Replacing the long-range repulsion in an 11-dot piece of the triangular lattice by a short-range lower bound

The dots, with one orbital each, lie on a triangular grid:

 1   2   3   4   5
   6   7   8
     9  10
      11

The 19 nearest-neighbour bonds are 1–2–3–4–5, 6–7–8, 9–10–11, 1–6, 2–6, 2–7, 3–7, 3–8, 4–8, 6–9, 7–9, 7–10, 8–10 and 9–11. The Hamiltonian is H = −t Σ hᵢⱼ + U Σ nᵢ↑nᵢ↓ + Σ Vᵢⱼnᵢnⱼ, where hᵢⱼ = Σσ (c†ᵢσ cⱼσ + h.c.) hops along a bond. Here t = 1 and U = 6, so energies are in units of t. The last sum has each pair of dots once. At r spacings apart, Vᵢⱼ is 2/r rounded to 0.01.

E₀ is the lowest energy of this finite extended Hubbard model with three electrons. How much of the repulsion can a short-range model keep, while staying below it as an operator?

Bounds are rounded outwards (lower ones down, upper ones up), and the uniform repulsion W is rounded down. Errors come from the printed numbers.

Up to one-body terms the repulsion is ½Σᵢⱼ Vᵢⱼnᵢnⱼ, with Vᵢᵢ = U. Some of its rows are:
dot 1: 6.00, 2.00, 1.00, 0.67, 0.50, 2.00, 1.15, 0.76, 1.00, 0.76, 0.67
dot 2: 2.00, 6.00, 2.00, 1.00, 0.67, 2.00, 2.00, 1.15, 1.15, 1.00, 0.76
dot 3: 1.00, 2.00, 6.00, 2.00, 1.00, 1.15, 2.00, 2.00, 1.00, 1.15, 0.76
dot 4: 0.67, 1.00, 2.00, 6.00, 2.00, 0.76, 1.15, 2.00, 0.76, 1.00, 0.67
dot 5: 0.50, 0.67, 1.00, 2.00, 6.00, 0.55, 0.76, 1.15, 0.58, 0.76, 0.55
dot 6: 2.00, 2.00, 1.15, 0.76, 0.55, 6.00, 2.00, 1.00, 2.00, 1.15, 1.00

Put xᵢ = nᵢ − ρᵢ, with ρ = (0.18, 0.25, 0.23, 0.42, 0.31, 0.31, 0.35, 0.23, 0.31, 0.25, 0.16) rounded from the density of H's numerical ground state and adjusted so that Σxᵢ = 0; all eigenvalues below are on such neutral vectors. If V − W is positive semidefinite on them, dropping ½x·(V − W)x can only lower the energy. This is Onsager's argument, and it leaves the repulsion W and a one-body potential. The simpler model's ground state, tried in the full H, also gives an upper bound. A uniform on-site W can be as large as V's least eigenvalue, 3.273, whose charge pattern is (0.17, −0.06, −0.37, 0.38, −0.14, −0.28, 0.67, −0.19, −0.14, −0.21, 0.18). With W = 3.27, the dropped term's mean in H's numerical ground state is spread over V's eigenvectors as follows.

eigenvalue v | ⟨x²⟩ along it | ½(v − 3.27)⟨x²⟩
3.273 | 0.3059 | 0.0005
3.300 | 0.2622 | 0.004
3.423 | 0.2837 | 0.022
3.506 | 0.2420 | 0.029
4.045 | 0.2974 | 0.115
4.356 | 0.2077 | 0.113
4.555 | 0.2285 | 0.147
5.739 | 0.1864 | 0.230
7.168 | 0.1462 | 0.285
7.828 | 0.0885 | 0.202

A small semidefinite program then chooses, for each of three ranges, a W that is positive semidefinite on neutral vectors and makes that mean nearly least, and V − W ⪰ 0 is checked exactly after rounding. The longest-ranged W is not shown. The table has each entry where some W isn't 0.

dot or pair | V | W on-site | W up to one bond
1 | 6.00 | 3.89 | 5.01
2 | 6.00 | 3.31 | 4.82
3 | 6.00 | 3.18 | 4.42
4 | 6.00 | 3.04 | 4.58
5 | 6.00 | 4.42 | 5.05
6 | 6.00 | 3.29 | 4.53
7 | 6.00 | 2.94 | 4.18
8 | 6.00 | 3.35 | 4.32
9 | 6.00 | 3.29 | 4.44
10 | 6.00 | 3.29 | 4.79
11 | 6.00 | 3.89 | 5.06
1–2 | 2.00 | 0 | 1.06
1–6 | 2.00 | 0 | 0.90
2–3 | 2.00 | 0 | 0.76
2–6 | 2.00 | 0 | 0.84
2–7 | 2.00 | 0 | 0.60
3–4 | 2.00 | 0 | 0.64
3–7 | 2.00 | 0 | 0.59
3–8 | 2.00 | 0 | 0.65
4–5 | 2.00 | 0 | 0.94
4–8 | 2.00 | 0 | 0.56
6–7 | 2.00 | 0 | 0.47
6–9 | 2.00 | 0 | 0.59
7–8 | 2.00 | 0 | 0.62
7–9 | 2.00 | 0 | 0.45
7–10 | 2.00 | 0 | 0.63
8–10 | 2.00 | 0 | 0.73
9–10 | 2.00 | 0 | 0.81
9–11 | 2.00 | 0 | 0.87
10–11 | 2.00 | 0 | 1.05

Each interacting model's energy is certified by Cholesky factorization in every spin sector, in about 0.03 s. The best determinant found gives −5.330, which is 0.295 above the last row's upper bound. Errors are measured from that bound, as shares of this correlation energy.

W | largest eigenvalue of V − W | dropped term's mean in H's state | Σ⟨nᵢ↑nᵢ↓⟩ in the simpler model | E₀ ≥ | E₀ ≤ | lower bound's error
none (Hartree) | 7.83 | 4.823 | 0.20 | −11.146 | −4.608 | 1872%
uniform on-site | 4.56 | 1.148 | 0.08 | −6.850 | −5.522 | 415%
on-site | 4.36 | 1.000 | 0.09 | −6.702 | −5.532 | 365%
up to one bond | 1.74 | 0.224 | 0.07 | −5.855 | −5.619 | 78%
up to two bonds | 0.29 | 0.034 | 0.06 | −5.660 | −5.625 | 12%
all of V | 0.00 | 0.000 | 0.06 | −5.626 | −5.625 | –

Cutting V off in the fluctuations x, while keeping the one-body potential, isn't safe. Taking U alone or U and the bonds' Vᵢⱼ as W leaves least eigenvalues of −2.73 and −2.72 in V − W, and gives energies of about −3.755 and −5.378, both above E₀.